A ring of 14 squares around 1/10 of a flux quantum

· · A B ·
C D E F ·
G H ○ I J
K L M N ·

A flux f = 1/10 threads the hole ○, and the lettered unit squares are field-free, with Neumann walls. Bound the lowest eigenvalue λ₁ of the continuum magnetic Laplacian.

Bounds, including those on the difference between two levels, are rounded outwards (lower ones down, upper ones up). Gaps and that difference come from the printed bounds.

For an upper bound, let ψ have constant modulus, and let its phase change only across the strips from the hole to the outside: M of length 1; AE, GH and IJ of length 2. They add like resistors, to Σ1/length = 5/2, so λ₁ ≤ (π/5)²/(14×5/2) ≤ 0.0113.

From below, split ψ into its means on the squares and a remainder, which costs at least π². That gives 1/λ₁ ≤ 1/a + 1/π², where a is the lowest level of the squares' graph Laplacian, with the phase π/5 on LM. Less 0.00396, that matrix has these Gaussian pivots:

square | neighbours | diagonal | pivot
A | B E | 1.99604 | 1.996
B | A F | 1.99604 | 1.495
C | D G | 1.99604 | 1.996
D | C E H | 2.99604 | 2.495
E | A D F | 2.99604 | 1.926
F | B E I | 2.99604 | 1.402
G | C H K | 2.99604 | 2.360
H | D G L | 2.99604 | 1.773
I | F J N | 2.99604 | 2.243
J | I | 0.99604 | 0.550
K | G L | 1.99604 | 1.398
L | H K M | 2.99604 | 1.174
M | L N | 1.99604 | 1.145
N | I M | 1.99604 | 0.00014

All 14 are positive, so a > 0.00396 and λ₁ ≥ 0.00395. On Crouzeix–Raviart triangles of diameter h:

h | edges | Liu's bound | linear Ritz | gap/Ritz | time
1 | 95 | 0.00441 | 0.00597 | 26% | 10 ms
1/2 | 358 | 0.00481 | 0.00545 | 12% | 30 ms
1/4 | 1388 | 0.00499 | 0.00525 | 5.0% | 50 ms
1/8 | 5464 | 0.005066 | 0.005167 | 2.0% | 0.2 s

Given Liu's bound on a higher level, Lehmann–Goerisch with quartic elements encloses two.

f | graph bound | given | λ₁ | λ₂ | strips' bound
1/16 | 0.00154 | λ₃ ≥ 0.551 | 0.002002 to 0.002003 | 0.3541 to 0.3542 | π²/2240 ≤ 0.00441
1/10 | 0.00395 | λ₃ ≥ 0.563 | 0.005116 to 0.005117 | 0.3409 to 0.3410 | π²/875 ≤ 0.0113
1/8 | 0.00618 | λ₃ ≥ 0.573 | 0.007980 to 0.007981 | 0.3300 to 0.3301 | π²/560 ≤ 0.0177
1/4 | 0.0243 | λ₃ ≥ 0.631 | 0.03141 to 0.03142 | 0.2641 to 0.2642 | π²/140 ≤ 0.0705
3/8 | 0.0527 | λ₃ ≥ 0.679 | 0.06800 to 0.06801 | 0.1969 to 0.1970 | 9π²/560 ≤ 0.159
7/16 | 0.0685 | λ₃ ≥ 0.693 | 0.08818 to 0.08820 | 0.1686 to 0.1687 | 7π²/320 ≤ 0.216
1/2 | 0.0776 | λ₃ ≥ 0.698 | 0.09953 to 0.09954 | 0.1546 to 0.1547 | π²/35 ≤ 0.282

At f = 1/2 they avoid crossing by 0.0550 to 0.0552, and the lower quartic state has these probabilities, in percent and uncertified:

   ·    · 10.3  9.5    ·
11.8 10.9  9.2  6.8    ·
10.6  9.0    ○  2.3  2.6
 9.2  6.2  1.4  0.2    ·